Boundary terms in a cluster bound for the Hubbard model with exchange on the face-centred cubic lattice at n = 7/8

Spin-½ electrons move on an infinite three-dimensional lattice. The bond vectors, in the lattice basis, are (1,0,0), (0,1,0), (0,0,1), (1,0,−1), (1,−1,0), (0,1,−1). Each site has twelve bonds.

  H = Σ_bonds [−t T_ij + J S_i·S_j] + Σ_sites U d_i,

with T_ij = Σ_σ (c†_iσ c_jσ + h.c.), n_i = n_i↑ + n_i↓, d_i = n_i↑ n_i↓ and S_i the spin at i. Here t = 1, J = 2 and U = 16. There are n = 7/8 electrons per site, and e is the ground-state energy per site.

Take the cluster 010 011 100 110, with sites numbered 1 to 4 in that order. Sites are named by position, so 100 is the site at (1,0,0). Which equalities between the means of equivalent operators raise its lower bound on e most, once the weights of H's own terms are optimized?

Bounds are rounded outwards (lower ones down, upper ones up). Gaps and percentages come from the printed numbers.

Averaging a ground state over the lattice's symmetries keeps its energy and gives equivalent terms equal means. So if a cluster operator h has the same total coefficient, for each type of term, as one cell of H − μ Σ n_i, then e − 0.875μ = ⟨h⟩, which is at least the lowest level λ of h over all sectors of particle number and Sᶻ. Each bound has its own best μ, and a cluster's means refer to a mixture of the lowest states of h with the right density. The cluster has the bonds 12 13 14 24 34. Equal weights give
  h = −1.2(T_12 + T_13 + T_14 + T_24 + T_34) + 4(d_1 + d_2 + d_3 + d_4) + 2.4(S_1·S_2 + S_1·S_3 + S_1·S_4 + S_2·S_4 + S_3·S_4) − μ[0.25(n_1 + n_2 + n_3 + n_4)],
and e ≥ −6.4946 at μ ≈ 1.06. The largest sector has 36 states. Some of the means that should agree are (uncertified)
  d_1 0.055, d_2 0.040;
  T_12 0.781, T_14 0.618;
  S_1·S_2 −0.289, S_1·S_4 0.002;
  n_1 0.835, n_2 0.915.
The optimized weights, at μ = 6.77, round to
  h = −4.94(T_12 + T_13 + T_24 + T_34)/4 − 1.06 T_14 + 7.42(S_1·S_2 + S_1·S_3 + S_2·S_4 + S_3·S_4)/4 + 4.58 S_1·S_4 + 9.85(d_1 + d_4)/2 + 6.15(d_2 + d_3)/2 − 4.13(n_1 + n_4)/2 − 2.64(n_2 + n_3)/2.
With 0, 1, 2, … electrons the lowest levels are about 0.00, −4.85, −10.74, −11.892, −11.894, −9.84, −8.19, −1.79, 2.46. The proved minimum gives e ≥ −11.8938 + 6.77 × 0.875 ≥ −5.9701. A separate certificate, not shown, has less rounded coefficients, and its own minimum over all particle numbers gives −5.9681.

Upper bounds come from trial states. Uncorrelated sites, filled at random so as to minimize just the on-site terms, have energy 0. A Hartree–Fock state in a doubled cell (local spins up to 0.41, hardly any net spin) gives e ≤ −1.6510. Separate rods holding 13/24 of the bonds, in matrix-product states of bond dimension 50, give e ≤ −1.5178. A gap is the distance from a lower bound to −1.6510, relative to the energy 1.6510 gained over the uncorrelated sites.

If operators F and G are equivalent in the lattice, a multiple of F − G may be added to h, and the best one forces ⟨F⟩ = ⟨G⟩. Below, operators are averaged over the permutations generated by (2 3) and (1 4). We write X_ij = Σ_σ (c†_iσ c_jσ + h.c.) n_i,−σ, Y_ij = Σ_σ (c†_iσ c_jσ + h.c.)(n_i,−σ − n_j,−σ)², S_ij = ½ c†_i σ c_j + h.c. (σ being the Pauli matrices) and R_kij = c†_k↑ c†_k↓ (c_i↓ c_j↑ + c_j↓ c_i↑) + h.c. For the five types of operator whose means disagree most, among simple ones on up to three orbitals, imposing just the most violated relation gives
  S_2·S_14 − S_1·S_24, with mean 0.123: e ≥ −5.6151;
  n_2 S_1·S_4 − n_1 S_2·S_4, with mean 0.042: e ≥ −5.7001;
  X_14 − X_12, with mean 0.039: e ≥ −5.9141;
  R_214 − R_124, with mean 0.038: e ≥ −5.9415;
  Y_12 − Y_14, with mean 0.030: e ≥ −5.9530.
Each step below makes such trials and keeps the best, reoptimizing all coefficients. An arrow is a translation, and ~ another symmetry.
step | F | G | their sites | ⟨F⟩, ⟨G⟩ before | both after | lower bound | its rise as a share of the starting gap
1 | S_2·S_14 | S_1·S_24 | 011 010 110 ~ 010 011 110 | −0.072, −0.195 | −0.106 | −5.6151 | 8.2%
2 | n_2 S_1·S_4 | n_1 S_2·S_4 | 011 010 110 ~ 010 011 110 | −0.124, −0.149 | −0.138 | −5.5396 | 1.7%
3 | X_12 | X_14 | 010 011 ~ 010 110 | 0.285, 0.232 | 0.248 | −5.4942 | 1.1%
4 | Y_14 | Y_12 | 010 110 ~ 010 011 | 0.480, 0.454 | 0.457 | −5.4816 | 0.3%
5 | d_1 T_24 | d_2 T_14 | 010 011 110 ~ 011 010 110 | 0.003, −0.009 | −0.001 | −5.4711 | 0.2%
6 | X_21 | X_14 | 011 010 ~ 010 110 | 0.266, 0.244 | 0.249 | −5.4618 | 0.2%
7 | d_1 S_2·S_4 | d_2 S_1·S_4 | 010 011 110 ~ 011 010 110 | −0.006, −0.010 | −0.007 | −5.4450 | 0.4%
8 | R_214 | R_124 | 011 010 110 ~ 010 011 110 | 0.106, 0.085 | 0.087 | −5.4355 | 0.2%
9 | n_1 n_4 | n_1 n_2 | 010 110 ~ 010 011 | 0.719, 0.715 | 0.717 | −5.4342 | 0.03%

At step 2 the largest mismatch, 0.035 between X_12 and X_14, would have gained 0.0325, against 0.0755 for the one kept.

Optimizing the weights of H's terms imposes 4 relations and gives −5.9681. Whole families, with P_ij = c†_i↑ c†_i↓ c_j↓ c_j↑ + h.c., add to that:
family | more relations | lower bound | share of that gap closed
+ S_k·S_ij | 1 | −5.6151 | 8.2%
+ n_k S_i·S_j | 1 | −5.7001 | 6.2%
+ d_k S_i·S_j | 1 | −5.8870 | 1.9%
+ X_ij | 2 | −5.9019 | 1.5%
+ n_i d_j | 2 | −5.9148 | 1.2%
+ R_kij | 1 | −5.9415 | 0.6%
+ P_ij | 1 | −5.9500 | 0.4%
+ n_i n_j | 1 | −5.9512 | 0.4%
+ Y_ij | 1 | −5.9530 | 0.3%
+ n_k T_ij | 1 | −5.9566 | 0.3%
+ d_i d_j | 1 | −5.9633 | 0.1%
+ the families on up to two orbitals together | 8 | −5.8466 | 2.8%
+ the families on up to three orbitals together | 14 | −5.4069 | 13%
The first eight families' largest mismatches at the optimized weights are S_2·S_14 −0.072 against S_1·S_24 −0.195; n_2 S_1·S_4 −0.108 against n_1 S_2·S_4 −0.150; d_2 S_1·S_4 −0.001 against d_1 S_2·S_4 −0.011; X_14 0.300 against X_12 0.261; n_1 d_4 0.030 against n_1 d_2 0.023; R_214 0.138 against R_124 0.100; P_12 0.047 against P_14 0.041; n_1 n_4 0.724 against n_1 n_2 0.708.
The family d_k T_ij, with one relation, gains next to nothing alone and has no row. The last row took 0.2 s from a warm start, and the nine chosen relations reach 95% of its gain over their starting point.

The gap 3.7559 of the best bound splits among the terms of H by the difference of their uncertified means:
term | coefficient per site | mean in the bound | in the best trial state | part of the gap
d_i | 16 | 0.04604 | 0.02256 | −0.376
T_ij | −6 | 0.64223 | 0.21463 | 2.566
S_i·S_j | 12 | −0.19084 | −0.06036 | 1.566

Result: −5.4069 ≤ e ≤ −1.6510, a gap of 227%. The lower bound comes from adding the families on up to three orbitals together, by a separate certificate that is not shown.